Exactly solvable pieces for the SU(6) Heisenberg model on the Cairo pentagonal lattice with centred pentagons, J = (1, 1, 2/3, 2/3, 1/3)

SU(6) spins, each with six colours, sit on the infinite Cairo pentagonal lattice with centred pentagons. Its 2D cell has ten sites (A1, A2, B1 to B4, C1 to C4), and B3(0,−1) is B3 shifted by (0,−1) cells. Each cell's 30 bonds form five symmetry classes:
class 1, J₁ = 1: A1–B1, A1–B2, A1–B3(0,−1), A1–B4, A2–B1(1,1), A2–B2(1,0), A2–B3, A2–B4 (making a connected net)
class 2, J₂ = 1: B1–B4(−1,0), B2–B3 (making dimers)
class 3, J₃ = 2/3: A1–C1, A1–C2, A1–C3, A1–C4, A2–C1, A2–C2(0,1), A2–C3(1,1), A2–C4(1,0) (spokes, making a connected net)
class 4, J₄ = 2/3: B1–C3, B2–C4, B3–C2(0,1), B4–C1 (spokes, making dimers)
class 5, J₅ = 1/3: B1–C2(−1,0), B1–C4, B2–C1, B2–C3(0,1), B3–C1, B3–C3(0,1), B4–C2, B4–C4(1,0) (spokes, making squares)
H = Σ J Pᵢⱼ counts each bond once, and Pᵢⱼ swaps two sites' colours. Bound the ground-state energy per site, e.

Decimal bounds are rounded outwards (lower ones down, upper ones up). Gaps and percentages come from the printed numbers.

Let pₖ be the mean of ⟨P⟩ over class k. The classes have 4/5, 1/5, 4/5, 2/5 and 4/5 bonds per site, so e = (4/5)p₁ + (1/5)p₂ + (8/15)p₃ + (4/15)p₄ + (4/15)p₅. An operator inequality on a small piece, averaged over its symmetry copies, constrains p₁, p₂, p₃, p₄ and p₅ in any state. Minimizing e under such constraints gives a lower bound. A piece's sites are numbered as listed. The sum C of all swaps within a set equals Σ (column − row) over the boxes of its Young diagram, which has at most six rows, and subsets' diagrams combine by the Littlewood–Richardson rule. Diagrams are given by row lengths, in the order of the C terms.

Single bonds allow −1 ≤ p₁, p₂, p₃, p₄, p₅ ≤ 1, so e ≥ −31/15, with the optimum p = (−1, −1, −1, −1, −1).

Stars.
(a) On the six-arm star {B1, A1, C3, C4, B4(−1,0), C2(−1,0), A2(−1,−1)}, P₁₂+P₁₃+P₁₄+P₁₅+P₁₆+P₁₇ = C(1…7) − C(2…7) has minimum −5, at [2,1⁵] [2,1⁴] (C = −14, −9), and next −4, for example at [2,2,1³] [2,2,1,1] (C = −9, −5). Its bonds 1–2, 1–7 (class 1), 1–5 (class 2), 1–3 (class 4) and 1–4, 1–6 (class 5) give 2p₁ + p₂ + p₄ + 2p₅ ≥ −5, which the last optimum's −6 violates.
(b) On the eight-arm star {A1, B1, B2, B4, C1, C2, C3, C4, B3(0,−1)}, P₁₂+P₁₃+P₁₄+P₁₅+P₁₆+P₁₇+P₁₈+P₁₉ = C(1…9) − C(2…9) has minimum −5, at [2³,1³] [2³,1,1] (C = −15, −10), [3,2,1⁴] [3,2,1³] (C = −12, −7) and [4,1⁵] [4,1⁴] (C = −9, −4), and next −4. Its bonds 1–2, 1–3, 1–4, 1–9 (class 1) and 1–5, 1–6, 1–7, 1–8 (class 3) give 4p₁ + 4p₃ ≥ −5, which the last optimum's −8 violates.
By p₂ ≥ −1, p₄ ≥ −1, (a) and (b), e = (1/15)p₂ + (2/15)p₄ + (2/15)(2p₁ + p₂ + p₄ + 2p₅) + (2/15)(4p₁ + 4p₃) ≥ −1/15 − 2/15 − 2/3 − 2/3 = −23/15, now at p = (−1/2, −1, −3/4, −1, −1).

Simplices gain nothing, as p = (−1/2, −1, −3/4, −1, −1) still satisfies all 3 inequalities kept for these pieces, which aren't listed here.

Complete multipartite pieces gain nothing, as p = (−1/2, −1, −3/4, −1, −1) still satisfies all 5 inequalities kept for these pieces, which aren't listed here.

Pieces with weighted inner bonds gain nothing, as p = (−17/32, −1, −23/32, −1, −31/32) has the same energy and satisfies the earlier ones and all 200 inequalities kept for these pieces, which aren't listed here.

Trial states give upper bounds.
A group of n sites, antisymmetrized in n colours, has P = −1 inside. Between groups of n and m sites with s colours in common, ⟨P⟩ = s/(nm).
Colour {A1, C2, C3, A2(0,−1), B3(0,−1)} with 1,2,3,4,5 and {B1, B2, C4, B4(−1,0), C1(−1,0)} with 1,2,3,4,6, and repeat in every cell. Then p₁ = (2 × (−1) + 6 × 4/25)/8 = −13/100, p₂ = (−1 + 4/25)/2 = −21/50, p₃ = (3 × (−1) + 4 × 4/25 + 1/5)/8 = −27/100, p₄ = (3 × (−1) + 4/25)/4 = −71/100 and p₅ = (3 × (−1) + 4 × 4/25 + 1/5)/8 = −27/100, so e ≤ −89/150 < −0.5933.
Colour {A1, B1, B2, C4, A2(−1,0), B4(−1,0)} with 1,2,3,4,5,6 and {B3, C1, C2(0,1), C3(0,1)} with 1,2,3,4, and repeat in every cell. Then p₁ = (4 × (−1) + 4 × 1/6)/8 = −5/12, p₂ = (−1 + 1/6)/2 = −5/12, p₃ = (2 × (−1) + 6 × 1/6)/8 = −1/8, p₄ = (2 × (−1) + 2 × 1/6)/4 = −5/12 and p₅ = (4 × (−1) + 4 × 1/6)/8 = −5/12, so e ≤ −127/180 < −0.7055.
Random colours have e = 31/90, and the second state gains 21/20 on that.

Each row keeps the pieces above it, except in the last column. Gaps run from the exact fractions above to the −127/180 of the second state, relative to that gain.
pieces added | inequalities kept for these pieces (the strongest for each left side) | e ≥ | gap | e ≥ from these and single bonds
single bonds | 10 | −2.0667 | 130% | −2.0667
stars | 43 | −1.5334 | 79% | −1.5334
simplices | 3 | −1.5334 | 79% | −2.0667
complete multipartite pieces | 5 | −1.5334 | 79% | −2.0667
pieces with weighted inner bonds | 200 | −1.5334 | 79% | −2.0667
Of the inequalities kept in all rows together, 249 aren't printed above, as no bound in the table needs them.

So −1.5334 ≤ e ≤ −0.7055. The second state leaves slack 7/12 in p₂ ≥ −1, 7/12 in p₄ ≥ −1, 5/2 in (a) and 17/6 in (b). Multiplied by 1/15, 2/15, 2/15 and 2/15, that is 5%, 9%, 40% and 46% of the gap of 149/180. With e ≤ −127/180, the inequalities above force p₁ ≤ 0.702.

Varying J₅ alone also uses:
  2p₁ − p₃ + 2p₄ ≥ −3, from weights 2 (1–2, 1–3) and −1 (2–3) on the triangle {B1, A1, C3}
  −2p₁ + 3p₃ + 3p₄ + 3p₅ ≥ −7, from weights 3 (1–2, 1–3, 1–4) and −1 (2–3, 2–4) on the braced square {C1, A1, B2, B4}
The bound is then a broken line:
J₅ | optimal p | e ≥
0 to 1/3 | (−3/4, −1, −1/2, −1, −3/4) | −4/3 − (3/5)J₅
1/3 to 19/33 | (−17/32, −1, −23/32, −1, −31/32) | −51/40 − (31/40)J₅
19/33 to 2 | (−23/44, −1, −8/11, −21/22, −1) | −208/165 − (4/5)J₅